Rydberg blockade on a 12-site patch of the maple-leaf lattice, at detuning Δ = 4

12 atoms sit on a triangular grid of spacing 1 (dots are empty):
 .   .   1   .   .
   .   2   3   4   5
 6   7   8   9  10
   .  11   .  12   .
A radius of 1.3 blockades 20 pairs: 1–2, 1–3, 2–3, 2–7, 2–8, 3–4, 3–8, 3–9, 4–5, 4–9, 4–10, 5–10, 6–7, 7–8, 7–11, 8–9, 8–11, 9–10, 9–12, 10–12. No such pair may be doubly excited. In units of half the Rabi frequency, H = −Σ σˣᵢ − Δk on the allowed configurations, where k counts excited atoms and Δ = 4. Bound the lowest energy E₀.

Bounds, including those on Hψ/ψ, ⟨k⟩ and the cliques' levels, are rounded outwards (lower ones down, upper ones up) unless marked ≈. Widths come from the printed bounds.

Keeping the blockade only inside the cliques {1,2,3}, {4,5,10}, {6}, {7,8,11}, {9,12} enlarges the space, which can only lower the energy. Each clique is then a superatom whose drive grows as √size, with lowest level −(4 + √(16 + 4×3))/2 > −4.646, −(4 + √(16 + 4×2))/2 > −4.45 and −(4 + √(16 + 4×1))/2 > −4.237, so E₀ ≥ −3×4.646 − 4.45 − 4.237 = −22.625.

Off-diagonal elements are ≤ 0, so E₀ ≥ min Hψ/ψ for any ψ > 0 (Barta). The N(k) configurations with k excitations leave at most F(k) atoms free to be excited. Take ψ = 1.55ᵏ. Then Hψ/ψ (last column) is lowest for an excited set that leaves the most free:
k | N | such a set | its free atoms | F | −k/1.55 − 4k − 1.55F ≥
0 | 1 | {} | {1…12} | 12 | −18.6
1 | 12 | {6} | {1…5,8…12} | 10 | −20.15
2 | 46 | {6,11} | {1…5,9,10,12} | 8 | −21.7
3 | 69 | {1,6,11} | {4,5,9,10,12} | 5 | −21.69
4 | 42 | {5,6,11,12} | {1,2,3} | 3 | −23.24
5 | 9 | {1,4,6,8,12} | {} | 0 | −23.23
So this ψ gives E₀ ≥ −23.24. From above, ψ = 3.7ᵏ weights the rows by N×13.69ᵏ, mostly k = 3 (3.0%), k = 4 (24.6%) and k = 5 (72.3%). The unrounded weights give ⟨k⟩ ≥ 4.690, so E₀ ≤ −(4 + 2/3.7)⟨k⟩ ≤ −21.29.

Now let ψ be any function of k. Barta gives E₀ ≥ −23.06 if every ratio r(k) = ψ(k+1)/ψ(k) has F(k)r(k) ≤ 23.06 − 4k − k/r(k−1). Rounding each down:
  r(0) = 23.06/12 → 1.921
  r(1) = (23.06 − 4 − 1/1.921)/10 → 1.853
  r(2) = (23.06 − 8 − 2/1.853)/8 → 1.747
  r(3) = (23.06 − 12 − 3/1.747)/5 → 1.868
  r(4) = (23.06 − 16 − 4/1.868)/3 → 1.639
and finally 23.06 − 20 − 5/1.639 ≈ 0.0094 ≥ 0. This is a tridiagonal eigenproblem with squared off-diagonals (k+1)F(k) = 12, 20, 24, 20, 15. Rayleigh's upper bound replaces F(k) by its mean (k+1)N(k+1)/N(k), giving 12, 2²×46/12 ≈ 15.3, 3²×69/46 ≈ 13.5, 4²×42/69 ≈ 9.74, 5²×9/42 ≈ 5.36.

Or each excited atom brings its own factor:
atoms | neighbours | factor | true occupation ≈
6 | 6: {7} | 4.03 | 0.95
1 | 1: {2,3} | 1.77 | 0.51
5 | 5: {4,10} | 2.38 | 0.71
11 | 11: {7,8} | 2.43 | 0.83
12 | 12: {9,10} | 2.47 | 0.81
2 | 2: {1,3,7,8} | 1.65 | 0.29
4 | 4: {3,5,9,10} | 1.95 | 0.21
7 | 7: {2,6,8,11} | 0.21 | 0.0001
10 | 10: {4,5,9,12} | 0.21 | 0.0003
3 | 3: {1,2,4,8,9} | 1.33 | 0.09
8 | 8: {2,3,7,9,11} | 1.98 | 0.10
9 | 9: {3,4,8,10,12} | 1.82 | 0.12
Of the 179 configurations, none is worse than the first of these three:
  {3,5,7,12} excited, none free: −16 − 1/1.33 − 1/2.38 − 1/0.21 − 1/2.47 ≥ −22.339
  {1,5,7,9} excited, none free: −16 − 1/1.77 − 1/2.38 − 1/0.21 − 1/1.82 ≥ −22.297
  {3,7,10} excited, none free: −12 − 1/1.33 − 2/0.21 ≥ −22.276
So E₀ ≥ −22.339, against −23.24 with one factor.

Barta's and Rayleigh's bounds, each optimized separately, with parameters counted after symmetry and widths relative to the 1.8278 that driving provably gains below −20:
  ψ(k), from the two tridiagonal eigenvalues (5 parameters): [−23.0539, −21.3016], 95.9%
  a factor per excited atom (12 parameters): [−22.2356, −21.7902], 24%
  × a function of k (16 parameters): [−22.1875, −21.7905], 22%
  × a factor per free atom (23 parameters): [−21.9063, −21.8255], 4.4%
  × pair factors at distance 2 in the blockade graph (43 parameters): [−21.8805, −21.8262], 3.0%
  eigenvector (all 179 configurations): [−21.8279, −21.8278]

With 43 parameters, the ψ found by minimizing ⟨H⟩ has min Hψ/ψ ≈ −24.72, while Barta's best ψ has ⟨H⟩ ≈ −21.8175.

Eigenvectors also give E₀ ≥ −20.6796 at Δ = 3.75 and −22.9858 at 4.25. By concavity in Δ, the ground state's ⟨k⟩ lies between 4(21.8278 − 20.6796) = 4.5928 and 4(22.9858 − 21.8278) = 4.632. So a measurement finds one of the 9 maximum independent sets with probability ≥ ⟨k⟩ − 4 ≥ 0.5928 (numerically 0.67).